Consistent marginals for a spin-½ chain with XXZ, ZXX, XZ, ZX and Z terms

Each site n ∈ ℤ has a spin ½, with Pauli matrices Xₙ, Yₙ, Zₙ, and

H = Σₙ [XₙXₙ₊₁Zₙ₊₂ + ZₙXₙ₊₁Xₙ₊₂ + 0.75 (XₙZₙ₊₁ + ZₙXₙ₊₁) − 0.5 Zₙ].

Bound the ground-state energy per site, e, by requiring a cluster's density matrix to look translation invariant.

Gaps and percentages come from the printed, rounded numbers, unless stated otherwise.

On sites 1…4, sharing each term equally among its copies gives

K = (1/2) (X₁X₂Z₃ + X₂X₃Z₄ + Z₁X₂X₃ + Z₂X₃X₄) + (1/4) (X₁Z₂ + X₂Z₃ + X₃Z₄ + Z₁X₂ + Z₂X₃ + Z₃X₄) − (1/8) (Z₁ + Z₂ + Z₃ + Z₄),

whose translates add up to H. The lowest of the 16 levels of K is −1.9090. So e ≥ −1.909 (bounds are verified and rounded outwards). Averaged over translations, the true state has the same reduced density matrix (marginal) on sites 1, 2, 3 and on 2, 3, 4, and minimizing ⟨K⟩ under that condition raises the bound to −1.727. To see what matters, each row below requires one more operator to have the same mean on all its copies in the cluster. Each was picked for its gain and simplicity, from up to 13 tried at that step.

operator | copies' means in the previous optimal density matrix | e ≥ | part of the full gain so far | lost if only this row is dropped (from unrounded values)
YₙYₙ₊₁ | 0.37, 0.87, 0.37 | −1.815 | 52% | 25%
Xₙ | 0.47, 0.23, 0.23, 0.47 | −1.805 | 57% | 12%
XₙZₙ₊₁ | −0.40, −0.40, −0.57 | −1.789 | 66% | 9%
ZₙXₙ₊₂ | −0.34, −0.17 | −1.784 | 69% | 10%
XₙXₙ₊₁ | 0.11, −0.01, 0.13 | −1.776 | 73% | 8%
ZₙYₙ₊₁Yₙ₊₂ | −0.12, 0.24 | −1.767 | 78% | 5%

The multipliers of these conditions add terms that cancel between translates. Rounded, they give the certificate

K′ = 0.5 X₁X₂Z₃ + 0.5 X₂X₃Z₄ + 0.5 Z₁X₂X₃ + 0.5 Z₂X₃X₄ + 0.33 X₁Z₂ + 0.335 X₂Z₃ + 0.085 X₃Z₄ + 0.25 Z₁X₂ + 0.25 Z₂X₃ + 0.25 Z₃X₄ − 0.125 Z₁ − 0.125 Z₂ − 0.125 Z₃ − 0.125 Z₄ − 0.14 Y₁Y₂ + 0.3 Y₂Y₃ − 0.16 Y₃Y₄ + 0.015 X₁ − 0.16 X₂ + 0.18 X₃ − 0.035 X₄ − 0.13 Z₁X₃ + 0.13 Z₂X₄ + 0.12 X₁X₂ − 0.215 X₂X₃ + 0.095 X₃X₄ − 0.05 Z₁Y₂Y₃ + 0.05 Z₂Y₃Y₄.

The lowest of the 16 levels of K′ is −1.7702. So e ≥ −1.771. The last row's −1.767 uses the multipliers before rounding, and the full −1.727 uses all the conditions, in separate certificates.

Matrix-product states of bond dimension χ give e ≤ −1.502 (χ = 2), −1.541 (χ = 4) and −1.552 (χ = 8 to 32). The best product state found has −1.356, so the correlation energy is about 0.196. The table's three lower bounds impose no condition, equal means for the terms of H, and equal marginals. The gap from the third to −1.552 is given relative to the correlation energy.

cluster | states | no condition | terms of H | marginals | gap | time
1, 2, 3 | 8 | −2.484 | −2.405 | −2.404 | 435% | 0.3 s
1…4 | 16 | −1.909 | −1.823 | −1.727 | 89% | 0.02 s
1…5 | 32 | −1.824 | −1.701 | −1.668 | 59% | 0.03 s
1…6 | 64 | −1.798 | −1.676 | −1.652 | 51% | 0.1 s
1…7 | 128 | −1.683 | −1.621 | −1.592 | 20% | 3 s

Hence −1.592 ≤ e ≤ −1.552. The lower bound comes from the marginals on sites 1…7, by a separate certificate that is not printed. On sites 1…7, operators outside H close 42% of the gap left at −1.621.

uncertified mean (a selection) | optimum on 4 spins | on 7 | trial state
XₙXₙ₊₁Zₙ₊₂ | −0.542 | −0.457 | −0.460
ZₙXₙ₊₁Xₙ₊₂ | −0.542 | −0.457 | −0.460
XₙZₙ₊₁ | −0.406 | −0.464 | −0.513
ZₙXₙ₊₁ | −0.406 | −0.464 | −0.513
Zₙ | 0.065 | −0.036 | −0.273
YₙYₙ₊₁ | 0.418 | 0.499 | 0.468
Xₙ | 0.335 | 0.379 | 0.555
ZₙXₙ₊₂ | −0.215 | −0.172 | −0.216

The optimum has entropy 1.22 bits on sites 1…4 but 1.48 on 1, 2, 3, a drop that no translation-invariant state can have. On 1…7 the drop is 0.29 bits.

With coefficient g on O = Zₙ, equal marginals within sites 1…6 and freshly optimized trial states with χ ≤ 16 give:

g | e ≥ | e ≤ | product state | gap | ⟨O⟩ at the optimum | in the trial state
−0.25 | −1.692 | −1.640 | −1.339 | 17% | −0.283 | −0.405
−0.5 | −1.652 | −1.552 | −1.356 | 51% | 0.0002 | −0.273
−0.75 | −1.707 | −1.654 | −1.503 | 35% | 0.423 | 0.640
−1 | −1.844 | −1.823 | −1.660 | 13% | 0.640 | 0.709
−1.5 | −2.2050 | −2.2003 | −2.0004 | 2.4% | 0.778 | 0.790